Boundary terms in a cluster bound for the Hubbard model with exchange on a chain with four-rings and four sites per cell at n = 1

Spin-½ electrons move on an infinite one-dimensional lattice with sites A, B, C and D in each cell. Each cell's bonds, with the far end's cell offset in brackets, are of four types:
  α: A–B, B–D
  β: A–C, C–D
  γ: B–B(1)
  δ: D–A(1)
Coordination numbers are 3 for A and D, 4 for B, and 2 for C.

  H = Σ_bonds [−t T_ij + J S_i·S_j] + Σ_sites (U/2) q_i²,

with T_ij = Σ_σ (c†_iσ c_jσ + h.c.), q_i = n_i − 1 and S_i the spin at i. Here t = 1, J = −1 and U = 3. There is n = 1 electron per site, and e is the ground-state energy per site.

Take the cluster A0 B0 C0 D0 A1 B1, with sites numbered 1 to 6 in that order. Sites are named by position, so B1 is site B of cell 1. Which equalities between the means of equivalent operators raise its lower bound on e most, once the weights of H's own terms are optimized?

Bounds are rounded outwards (lower ones down, upper ones up). Gaps and percentages come from the printed numbers.

Averaging a ground state over the lattice's symmetries keeps its energy and gives equivalent terms equal means. The equivalent sites are A ~ D. So if a cluster operator h has the same total coefficient, for each type of term, as one cell of H, then 4e = ⟨h⟩, which is at least the lowest level λ of h over all sectors of particle number and Sᶻ. Particle–hole symmetry makes a chemical potential unnecessary. A cluster's means refer to the lowest state of h, or to a mixture if there are several. The cluster has the bonds α 12 24 56, β 13 34, γ 26, δ 45. Equal weights give
  h = −(2/3)(T_12 + T_24 + T_56) − (T_13 + T_26 + T_34 + T_45) + (q_1² + q_4² + q_5²) + 0.75(q_2² + q_6²) + 1.5 q_3² − (2/3)(S_1·S_2 + S_2·S_4 + S_5·S_6) − (S_1·S_3 + S_2·S_6 + S_3·S_4 + S_4·S_5),
and e ≥ −0.84180. The largest sector has 400 states. Some of the means that should agree are (uncertified)
  q_1² 0.358, q_4² 0.437, q_5² 0.345;
  q_2² 0.454, q_6² 0.398;
  T_12 1.099, T_24 0.277, T_56 0.626;
  S_1·S_2 −0.137, S_2·S_4 0.020, S_5·S_6 0.016;
  T_13 1.056, T_34 1.247;
  S_1·S_3 −0.112, S_3·S_4 −0.192.
The optimized weights round to
  h = −0.43 T_12 − 1.03 T_24 − 0.54 T_56 − 0.7 T_13 − 1.3 T_34 − T_26 − T_45 − 0.79 S_1·S_2 − 0.8 S_2·S_4 − 0.41 S_5·S_6 − 0.52 S_1·S_3 − 1.48 S_3·S_4 − S_2·S_6 − S_4·S_5 + 0.38 q_1² + 2.18 q_4² + 0.44 q_5² + 0.93 q_2² + 0.57 q_6² + 1.5 q_3².
With 0, 1, 2, … electrons the lowest levels are about 6.00, 2.21, −0.28, −1.68, −2.46, −3.02, −3.151, −3.02, −2.46, −1.68, −0.28, 2.21, 6.00. The proved minimum gives e ≥ −3.15103/4 ≥ −0.78776. A separate certificate, not shown, has less rounded coefficients, and its own minimum over all particle numbers gives −0.78718.

Upper bounds come from trial states. Uncorrelated sites, filled at random so as to minimize just the on-site terms, have energy 0. A Hartree–Fock state (local spins up to 0.35, a net spin of 0.29 per site) gives e ≤ −0.58248. Matrix-product states of bond dimension 16, 40 and 100 give e ≤ −0.60842, −0.62850 and −0.63766. A gap is the distance from a lower bound to −0.63766, relative to the energy 0.63766 gained over the uncorrelated sites.

If operators F and G are equivalent in the lattice, a multiple of F − G may be added to h, and the best one forces ⟨F⟩ = ⟨G⟩. We write X_ij = Σ_σ (c†_iσ c_jσ + h.c.)(n_i,−σ − ½), Y_ij = Σ_σ (c†_iσ c_jσ + h.c.)(n_i,−σ − n_j,−σ)² and S_ij = ½ c†_i σ c_j + h.c. (σ being the Pauli matrices). For the five types of operator whose means disagree most, among simple ones on up to three orbitals, imposing just the most violated relation gives
  X_52 − X_46, with mean 0.077: e ≥ −0.78410;
  S_5·S_46 − S_4·S_25, with mean 0.043: e ≥ −0.78439;
  Y_56 − Y_24, with mean 0.041: e ≥ −0.78608;
  q_4² T_26 − q_5² T_26, with mean 0.035: e ≥ −0.78523;
  X_14 − X_41, with mean 0.032: e ≥ −0.78645.
Each step below makes such trials and keeps the best, reoptimizing all coefficients. An arrow is a translation, and ~ another symmetry.
step | F | G | their sites | ⟨F⟩, ⟨G⟩ before | both after | lower bound | its rise as a share of the starting gap
1 | X_52 | X_46 | A1 B0 ~ D0 B1 | 0.124, 0.047 | 0.065 | −0.78410 | 2.1%
2 | S_5·S_46 | S_4·S_25 | A1 D0 B1 ~ D0 B0 A1 | −0.176, −0.200 | −0.187 | −0.78299 | 0.7%
3 | Y_56 | Y_24 | A1 B1 ~ B0 D0 | 0.370, 0.345 | 0.353 | −0.78255 | 0.3%
4 | q_4² T_12 | q_1² T_24 | D0 A0 B0 ~ A0 B0 D0 | 0.242, 0.221 | 0.234 | −0.78220 | 0.2%
5 | q_5² T_24 | q_4² T_56 | A1 B0 D0 ~ D0 A1 B1 | 0.214, 0.201 | 0.205 | −0.78190 | 0.2%
6 | q_6² T_24 | q_2² T_56 | B1 B0 D0 ~ B0 A1 B1 | 0.234, 0.222 | 0.227 | −0.78162 | 0.2%
7 | q_2² T_34 | q_2² T_13 | B0 C0 D0 ~ B0 A0 C0 | 0.463, 0.448 | 0.456 | −0.78144 | 0.1%
8 | Y_12 | Y_24 | A0 B0 ~ B0 D0 | 0.367, 0.353 | 0.356 | −0.78130 | 0.1%
9 | q_5² S_4·S_6 | q_4² S_2·S_5 | A1 D0 B1 ~ D0 B0 A1 | 0.003, −0.005 | −0.002 | −0.78069 | 0.4%

At step 9 the largest mismatch, 0.009 between q_3² T_12 and q_3² T_24, would have gained 0.00008, against 0.00061 for the one kept.

Optimizing the weights of H's terms imposes 9 relations and gives −0.78718. Whole families, with P_ij = c†_i↑ c†_i↓ c_j↓ c_j↑ + h.c. and R_kij = c†_k↑ c†_k↓ (c_i↓ c_j↑ + c_j↓ c_i↑) + h.c., add to that:
family | more relations | lower bound | share of that gap closed
+ q_k² S_i·S_j | 11 | −0.78214 | 3.4%
+ P_ij | 4 | −0.78373 | 2.3%
+ S_k·S_ij | 3 | −0.78379 | 2.3%
+ q_k² T_ij | 8 | −0.78388 | 2.2%
+ X_ij | 3 | −0.78396 | 2.2%
+ q_i q_j | 4 | −0.78474 | 1.6%
+ Y_ij | 3 | −0.78603 | 0.8%
+ R_kij | 3 | −0.78646 | 0.5%
+ S_i·S_j | 1 | −0.78665 | 0.4%
+ q_k T_ij | 3 | −0.78667 | 0.3%
+ q_i² q_j² | 4 | −0.78681 | 0.2%
+ the families on up to two orbitals together | 19 | −0.78165 | 3.7%
+ the families on up to three orbitals together | 47 | −0.77786 | 6.2%
The first eight families' largest mismatches at the optimized weights are q_6² S_2·S_5 0.008 against q_2² S_4·S_6 −0.009; P_46 −0.020 against P_25 −0.046; S_5·S_46 −0.159 against S_4·S_25 −0.202; q_4² T_26 0.496 against q_5² T_26 0.461; X_52 0.124 against X_46 0.047; q_4 q_6 −0.020 against q_2 q_5 −0.046; Y_56 0.378 against Y_24 0.337; R_123 0.178 against R_423 0.158.
The last row took 2 s from a warm start, and the nine chosen relations reach 70% of its gain over their starting point.

The gap 0.14020 of the best bound splits among the terms of H by the difference of their uncertified means:
term | coefficient per site | mean in the bound | in the best trial state | part of the gap
q_i² on A and D | 0.75 | 0.366 | 0.363 | −0.002
q_i² on B | 0.375 | 0.412 | 0.373 | −0.015
q_i² on C | 0.375 | 0.347 | 0.329 | −0.007
T_ij on α bonds | −0.5 | 0.653 | 0.714 | −0.031
S_i·S_j on α bonds | −0.5 | −0.016 | −0.027 | 0.006
T_ij on β bonds | −0.5 | 1.144 | 1.023 | 0.061
S_i·S_j on β bonds | −0.5 | −0.180 | −0.133 | −0.024
T_ij on γ bonds | −0.25 | 1.433 | 0.805 | 0.157
S_i·S_j on γ bonds | −0.25 | −0.224 | −0.077 | −0.037
T_ij on δ bonds | −0.25 | 1.058 | 0.913 | 0.036
S_i·S_j on δ bonds | −0.25 | −0.120 | −0.103 | −0.004

Result: −0.77786 ≤ e ≤ −0.63766, a gap of 22%. The lower bound comes from adding the families on up to three orbitals together, by a separate certificate that is not shown. The best mean-field energy found, −0.58248, is too high by 0.05518 to 0.19538.